Particular solutions in a notched heptagon

The vertices are A(0, 0), B(2, 0), C(3, 2), D(3, 3), E(1, 3), F(1, 2) and G(0, 1), anticlockwise. Enclose the lowest eigenvalues of the continuum −∇² with hard walls.

Bounds are rounded outwards (lower ones down, upper ones up), and the relative error ε is rounded up.

In polar coordinates about a corner, with θ = 0 on the next side and continuous across the polygon, write [ν] = J_ν(1.9r) sin νθ. If ν is a multiple of 180°/angle, this vanishes on both adjacent sides. The sum u of the terms below solves −∇²u = 1.9²u exactly, and is fitted to be small on the walls. Every fit starts from an accurate finite-element estimate of the level.

corner | angle | terms | r, θ at (1.6, 1.2) | value there
A | 90° | −2.24[2] − 0.15[4] | 2.000, 36.9° | −0.9004
B | 116.57° | 1.86[1.544] − 1.15[3.088] | 1.265, 45.0° | 0.7673
C | 153.43° | 0.79[1.173] + 0.38[2.346] − 2.35[3.519] | 1.612, 119.7° | −0.4225
D | 90° | 1[2] − 1.17[4] | 2.280, 52.1° | 0.4458
E | 90° | −3.05[2] + 1.75[4] | 1.897, 18.4° | −0.4420
F | 225° | 1.63[4/5] + 0.88[8/5] + 0.31[12/5] + 3.17[16/5] | 1.000, 81.9° | 0.8776
G | 135° | 0.77[4/3] − 1.09[8/3] | 1.612, 97.1° | 0.6726

side | u at its midpoint, corner by corner | proved bound on its size along the side
AB | −0.9236 − 0.1243 + 1.0153 + 0.0328 = 0.0002 | 0.0058
BC | −0.0697 + 0.4417 − 0.0388 − 0.5547 + 0.2199 = −0.0016 | 0.0060
CD | 0.5383 − 0.1491 − 0.9415 + 0.7373 − 0.1887 = −0.0037 | 0.0098
DE | 0.6630 − 0.6316 + 0.3172 − 0.3545 = −0.0059 | 0.017
EF | 0.0490 − 0.5428 + 0.8776 − 0.0803 − 0.3008 = 0.0027 | 0.011
FG | −0.6343 + 0.6570 − 0.1916 − 0.4979 + 0.6669 = 0.0001 | 0.011
GA | 0.4897 − 0.3732 − 0.2603 − 0.6784 + 0.8262 = 0.0040 | 0.011

On the disc of radius 0.85 about (1.6, 1.2), the angular mean of u is 0.998 J₀(1.9r), whose square integrates to 0.998²π×0.85²(J₀² + J₁²), with J₀ = 0.447 and J₁ = 0.571 at the rim. So ‖u‖ ≥ 1.09. Then ε = (wall maximum)√area/‖u‖ ≤ 0.017√6.5/1.09 ≤ 0.040, and Moler–Payne puts a level between 1.9²/(1 ± ε), in [3.47, 3.77]. It is λ₁, since finite elements prove λ₂ ≥ 6.15. Longer sums, with the wavenumber refitted, give:

terms | relative error ε | lower | upper | time
24 | 0.013 | 3.564 | 3.659 | 0.3 s
32 | 0.00019 | 3.6110 | 3.6125 | 0.4 s
40 | 1.4×10⁻⁵ | 3.61168 | 3.61179 | 0.5 s
48 | 4.7×10⁻⁶ | 3.611715 | 3.611750 | 0.6 s

With one corner left out and all 40 terms placed at the others, ε is 0.21 without F (ν = 4/5), 0.019 without C (ν = 1.173), 0.012 without B (ν = 1.544), 0.012 without G (ν = 4/3), 1.3×10⁻⁵ without A (ν = 2), 1.2×10⁻⁵ without E (ν = 2) and 9.2×10⁻⁶ without D (ν = 2).

Higher levels are enclosed in the same way, and numbered by finite-element bounds on their neighbours.

level | the one before ≤ | the next ≥ | ε, 48 terms | enclosure
2 | 3.62 | 10.0 | 5.0×10⁻⁶ | 6.194666 to 6.194729
3 | 6.20 | 11.8 | 1.3×10⁻⁵ | 10.19478 to 10.19506
4 | 10.2 | 13.7 | 3.4×10⁻⁵ | 11.97268 to 11.97350